How much charge puts FB¹³⁺'s 1sσ level at −78.125?

An electron in ℝ³ has H = −½Δ − λ(9/r_A + 5/r_B) in atomic units, with A and B fixed 0.4 apart. 1sσ is the lowest level with axial angular momentum 0. We enclose the coupling λ at which its energy is −78.125.

Bounds are rounded outwards (lower ones down, upper ones up), and the denominator ⟨P·WP⟩ is rounded down. Gaps come from the printed bounds.

Put ξ = (r_A+r_B)/0.4, η = (r_B−r_A)/0.4 and ψ = e^(−2.5ξ)P(ξ,η). Times 2r_Ar_B, the equation becomes LP = λWP, with W = 5.6ξ + 1.6η ≥ 4 and
LP = −(ξ²−1)(P_ξξ − 5P_ξ) − 2ξ(P_ξ − 2.5P) − (1−η²)(P_ηη − 6.25P) + 2ηP_η.
L is symmetric for the weight e^(−5ξ), under which ξ and η are independent, with ⟨ξ⟩ = 6/5, ⟨ξ²⟩ = 37/25, ⟨ξ³⟩ = 236/125, ⟨ξ⁴⟩ = 1569/625, ⟨η²⟩ = 1/3, ⟨η⁴⟩ = 1/5, ⟨η⁶⟩ = 1/7, ⟨η⁸⟩ = 1/9, ⟨η¹⁰⟩ = 1/11 and ⟨η¹²⟩ = 1/13.

λ is the lowest eigenvalue of this problem, and Temple's bound needs a floor ρ under the second. The values of 1/λ are the eigenvalues of the attraction relative to −½Δ + 78.125. For one charge Z they are (2/25)Z times 1 (once), 1/2, 1/3, …, from hydrogen's levels at m = 0. By Weyl's inequality, the sum's second is at most A's second plus B's first. So 1/λ₂ ≤ (18/25)(1/2) + (2/5)(1), and ρ = 25/19 will do. Adding the two top ones already gives λ ≥ 25/28.

L acts as
L(1) = 6.25 + 5ξ − 6.25η²,
L(η) = 8.25η + 5ξη − 6.25η³,
L(η²) = −2 + 12.25η² + 5ξη² − 6.25η⁴,
L(η³) = −6η + 18.25η³ + 5ξη³ − 6.25η⁵,
L(ξη⁴) = −12ξη² − 5η⁴ + 24.25ξη⁴ + 10ξ²η⁴ − 6.25ξη⁶,
so P = 2 + 3η + 4η² + 3η³ + ξη⁴ has LP = 4.5 + 10ξ + 6.75η + 15ξη + 36.5η² + 8ξη² + 36η³ + 15ξη³ − 30η⁴ + 24.25ξη⁴ − 18.75η⁵ + 10ξ²η⁴ − 6.25ξη⁶ and WP = 11.2ξ + 3.2η + 16.8ξη + 4.8η² + 22.4ξη² + 6.4η³ + 16.8ξη³ + 4.8η⁴ + 5.6ξ²η⁴ + 1.6ξη⁵.
Then ⟨P·LP⟩/⟨P·WP⟩ ≈ 224.730/180.824, the mean, is between 1.2428 and 1.2429, so λ ≤ 1.2429. The residual f = LP − 1.24WP is
4.5 − 3.888ξ + 2.782η − 5.832ξη + 30.548η² − 19.776ξη² + 28.064η³ − 5.832ξη³ − 35.952η⁴ + 24.25ξη⁴ − 18.75η⁵ + 3.056ξ²η⁴ − 1.984ξη⁵ − 6.25ξη⁶.
Averaged over η, f² is about 110.09 − 185.32ξ + 88.853ξ² − 9.0242ξ³ + 1.0377ξ⁴, and its exact coefficients give ⟨f²⟩ ≤ 4.78. The variance is at most ⟨f²/W⟩/⟨P·WP⟩, and W ≥ 4 puts that under 4.78/(4×180.824) ≤ 0.00661. Temple's bound, mean − variance/(ρ − mean), is λ ≥ 1.2428 − 0.00661/(25/19 − 1.2429) ≥ 1.152.

Goerisch's device recovers what W ≥ 4 wastes: for any polynomial w, ⟨f²/W⟩ ≤ 2⟨fw⟩ − ⟨Ww²⟩ + ⟨(f−Ww)²⟩/4. From 1.20 at w = 0, the best w of degrees (0,1) in ξ and η gives 1.14 (λ ≥ 1.1563), (1,2) gives 0.851 (λ ≥ 1.1782), (1,4) gives 0.683 (λ ≥ 1.1909), (2,6) gives 0.613 (λ ≥ 1.1962) and (4,8) gives 0.611 (λ ≥ 1.1964).

At w = 0, dropping any term but the 2 from 2 + 3η + 4η² + 3η³ + ξη⁴ leaves only λ ≤ 1.31 without 3η, only λ ≤ 1.31 without 4η², only λ ≤ 1.28 without 3η³ and [0.96, 1.25] without ξη⁴.

Lehmann's method maximizes Temple's bound over all P of given degrees in ξ and η, still with ρ = 25/19. The small w has the same degrees as P, and the large w, which the gap refers to, one more in ξ and two more in η. Each row raises whichever degree turns out to help more.
degrees | λ ≥ (small w) | λ ≥ (large w) | λ ≤ | gap/λ | time
(0,0) | none | none | 1.513 | – | 2 ms
(0,1) | none | none | 1.351 | – | 4 ms
(0,2) | 0.210 | 0.630 | 1.262 | 51% | 8 ms
(0,3) | 1.029 | 1.119 | 1.245 | 10% | 10 ms
(0,4) | 1.163 | 1.202 | 1.243 | 3.3% | 10 ms
(1,4) | 1.2247 | 1.2305 | 1.2405 | 0.81% | 40 ms
(1,5) | 1.2385 | 1.2392 | 1.2403 | 0.089% | 60 ms
(1,6) | 1.23957 | 1.23995 | 1.24029 | 0.027% | 80 ms
(2,6) | 1.240198 | 1.240229 | 1.240273 | 0.0035% | 0.2 s

By scaling, charges 9 and 5 at the distance 0.4λ have the energy (−78.125)/λ². By the virial theorem, distance times energy falls as they part, so FB¹³⁺ at 0.4 has 1sσ above (−78.125)/1.240229 ≥ −63.00.